Handy–Bessis bounds for the well 0.1x⁴ + x² + 0.25x

A particle on the whole line has H = p² + V, with V = 0.1x⁴ + x² + 0.25x and ħ = 2m = 1. Bound the lowest level, E₀.

Bounds, including derived ones, are rounded outwards (lower ones down, upper ones up). Widths come from the printed numbers.

The lowest state has no node, so μₜ = ∫xᵗψ dx are the moments of a positive measure. For a test function h, (H − E)h = R with
  R = −h″ + (0.1x⁴ + x² + 0.25x − E)h.
At E = E₀, ∫Rψ dx = 0. Taking h = xᵗ gives
  0.1μₜ₊₄ + μₜ₊₂ + 0.25μₜ₊₁ − Eμₜ − t(t − 1)μₜ₋₂ = 0
With μ₀ = 1, in terms of E, μ₁, μ₂ and μ₃,
  μ₄ = 10E − 2.5μ₁ − 10μ₂
  μ₅ = 10Eμ₁ − 2.5μ₂ − 10μ₃
  μ₆ = 20 − 100E + 25μ₁ + 100μ₂ + 10Eμ₂ − 2.5μ₃
  μ₇ = −25E + 66.25μ₁ − 100Eμ₁ + 50μ₂ + 100μ₃ + 10Eμ₃

Their Hankel matrix must be positive. For instance,
  μ₂μ₄ − μ₃² = 10Eμ₂ − 2.5μ₁μ₂ − 10μ₂² − μ₃² ≥ 0
Where that fails, some h has R > 0, which the integral above forbids at E₀. At E = 0.6,
  h = x⁴ − 8x² + 24
  h″ = 12x² − 16
  R = 0.1x⁸ + 0.2x⁶ + 0.25x⁵ − 6.2x⁴ − 2x³ + 16.8x² + 6x + 1.6
R is positive, with minimum 1.1 at x ≈ −0.177. As h > 0 too, the local energy E + R/h exceeds E, and E₀ > 0.6 (Barta).
At E = 1.4,
  h = x⁶ + x⁵ − 13x⁴ − 7x³ + 70x² + 20x − 114
  h″ = 30x⁴ + 20x³ − 156x² − 42x + 140
  R = 0.1x¹⁰ + 0.1x⁹ − 0.3x⁸ + 0.55x⁷ − 7.15x⁶ − 9.65x⁵ + 45.05x⁴ + 27.3x³ − 51x² − 14.5x + 19.6
R is positive, with minimum 2.2 at x ≈ 0.715. Here h changes sign at x ≈ −1.87 and 1.46. Kept only where h < 0, so that hR < 0, the test function is a trial state of energy below E, so E₀ < 1.4.
The table has the best bounds found as more moments are used, each with an exactly checked h. Diagonalization guides the search for E. The interval's width is relative to the first excitation energy, E₁ − E₀ ≈ 2.25.

moments up to | matrix size | E₀ | width | seconds
x⁴ | 3 | ≥ −0.1 | — | 0.01
x⁶ | 4 | ≥ −0.1 | — | 0.01
x⁸ | 5 | ≥ 0.71 | — | 0.02
x¹⁰ | 6 | [0.71, 1.27] | 0.25 | 0.02
x¹² | 7 | [1.007, 1.26] | 0.11 | 0.02
x¹⁴ | 8 | [1.008, 1.065] | 0.025 | 0.03
x¹⁶ | 9 | [1.0503, 1.064] | 0.0061 | 0.03
x²⁰ | 11 | [1.05250, 1.05307] | 2.5×10⁻⁴ | 0.05
x²⁴ | 13 | [1.05279, 1.052888] | 4.4×10⁻⁵ | 0.07
x²⁸ | 15 | [1.0528604, 1.0528666] | 2.8×10⁻⁶ | 0.09
x³² | 17 | [1.05286501, 1.05286547] | 2.0×10⁻⁷ | 0.1

Any positive factor may multiply both the measure and the test function, which changes the recursion. With moments up to x¹⁴, and factors scaled to the diagonalized state's size:

factor | E₀ | width
exp(−0.2x²) | [1.0521, 1.0551] | 0.0013
exp(−0.6x²) | [1.052843, 1.05297] | 5.6×10⁻⁵
exp(−1.4x²) | [−43.6, 1.072] | 20

With the factor exp(−0.6x²),
  R = −h″ + 2.4xh′ + (0.1x⁴ − 0.44x² + 0.25x + 1.2 − E)h
  0.1μₜ₊₄ − 0.44μₜ₊₂ + 0.25μₜ₊₁ + [1.2(2t + 1) − E]μₜ − t(t − 1)μₜ₋₂ = 0
At E = 1,
  h = x² − 1.3x + 12
  h′ = 2x − 1.3
  h″ = 2
  R = 0.1x⁶ − 0.13x⁵ + 0.76x⁴ + 0.822x³ − 0.605x² − 0.38x + 0.4
R is positive, with minimum 0.21 at x ≈ 0.503. Also h > 0, so E₀ > 1.
At E = 1.07,
  h = x⁴ + 0.3x³ − 5x² + 8.2x − 73
  h′ = 4x³ + 0.9x² − 10x + 8.2
  h″ = 12x² + 1.8x − 10
  R = 0.1x⁸ + 0.03x⁷ − 0.94x⁶ + 0.938x⁵ + 4.705x⁴ − 2.659x³ − 2.48x² + 0.696x + 0.51
R is positive, with minimum 0.055 at x ≈ 0.697. Here h changes sign at x ≈ −3.70 and 3.04, so E₀ < 1.07.

moments up to | E₀ with this factor | width | seconds
x⁴ | ≥ 0.3 | — | 0.01
x⁶ | [1.018, 1.33] | 0.14 | 0.02
x⁸ | [1.021, 1.067] | 0.020 | 0.02
x¹⁰ | [1.047, 1.0538] | 0.0030 | 0.02
x¹² | [1.05266, 1.0537] | 4.6×10⁻⁴ | 0.03
x¹⁴ | [1.052843, 1.05297] | 5.6×10⁻⁵ | 0.03
x¹⁶ | [1.052843, 1.0528686] | 1.1×10⁻⁵ | 0.04
x²⁰ | [1.05286507, 1.0528658] | 3.2×10⁻⁷ | 0.05

Together, these bounds put E₀ in [1.05286507, 1.05286547]. E₀ is concave in the coefficient of x² in V, with slope ⟨x²⟩. The same method gives E₀ ≥ 1.0064742 at 0.9 and E₀ ≥ 1.0975077 at 1.1. The chords to E₀ ≤ 1.05286547 at 1 put ⟨x²⟩ in [0.446, 0.464], and diagonalization gives 0.455.

Perturbation theory about the oscillator 1.44x², whose lowest state is exp(−0.6x²), multiplies that state by 1 + h₁ + h₂ + …, with
  h₁ = (−100x + 63x² − 10x⁴)/960
  h₂ = (−139000x + 117910x² − 93400x³ + 23071x⁴ + 18000x⁵ − 9340x⁶ + 900x⁸)/16588800
Its partial sums, of the terms as rounded, compare with the best bounds on E₀ as follows.

order | energy term | sum | (sum − nearer bound)/(E₁ − E₀)
0 and 1 | 1.06875 | 1.068750000 | 0.0071
2 | ≈ −0.014215615 | 1.054534385 | 7.4×10⁻⁴
3 | ≈ −0.001527727 | 1.053006658 | 6.3×10⁻⁵
4 | ≈ −0.000141545 | 1.052865113 | inside the bounds
5 | ≈ −0.000000586 | 1.052864527 | −2.4×10⁻⁷
6 | ≈ −0.000000170 | 1.052864357 | −3.2×10⁻⁷

Let E* be the lowest level for V = 0.1x⁴ + 0.5x² + 0.25x. With test functions exp(−0.6x²) h,
  R = −h″ + 2.4xh′ + (0.1x⁴ − 0.94x² + 0.25x + 1.2 − E)h
  0.1μₜ₊₄ − 0.94μₜ₊₂ + 0.25μₜ₊₁ + [1.2(2t + 1) − E]μₜ − t(t − 1)μₜ₋₂ = 0
  μ₄ = −12 + 10E − 2.5μ₁ + 9.4μ₂
  μ₅ = −36μ₁ + 10Eμ₁ − 2.5μ₂ + 9.4μ₃
  μ₆ = −92.8 + 94E − 23.5μ₁ + 28.36μ₂ + 10Eμ₂ − 2.5μ₃
At E = 0.64,
  h = x² − 0.4x + 4
  h′ = 2x − 0.4
  h″ = 2
  R = 0.1x⁶ − 0.04x⁵ − 0.54x⁴ + 0.626x³ + 1.5x² − 0.184x + 0.24
R is positive, with minimum 0.23 at x ≈ 0.0593. Also h > 0, so E* > 0.64.
At E = 0.9,
  h = x⁴ − 10x² + 7x − 60
  h′ = 4x³ − 20x + 7
  h″ = 12x² − 20
  R = 0.1x⁸ − 1.94x⁶ + 0.95x⁵ + 13.3x⁴ − 9.08x³ − 4.85x² + 3.9x + 2
R is positive, with minimum 0.57 at x ≈ −0.407. Here h changes sign at x ≈ −3.95 and 3.57, so E* < 0.9.
Moments up to x²⁰ put E* in [0.7986176, 0.7986197], and E* − E₀ in [−0.25424787, −0.25424537].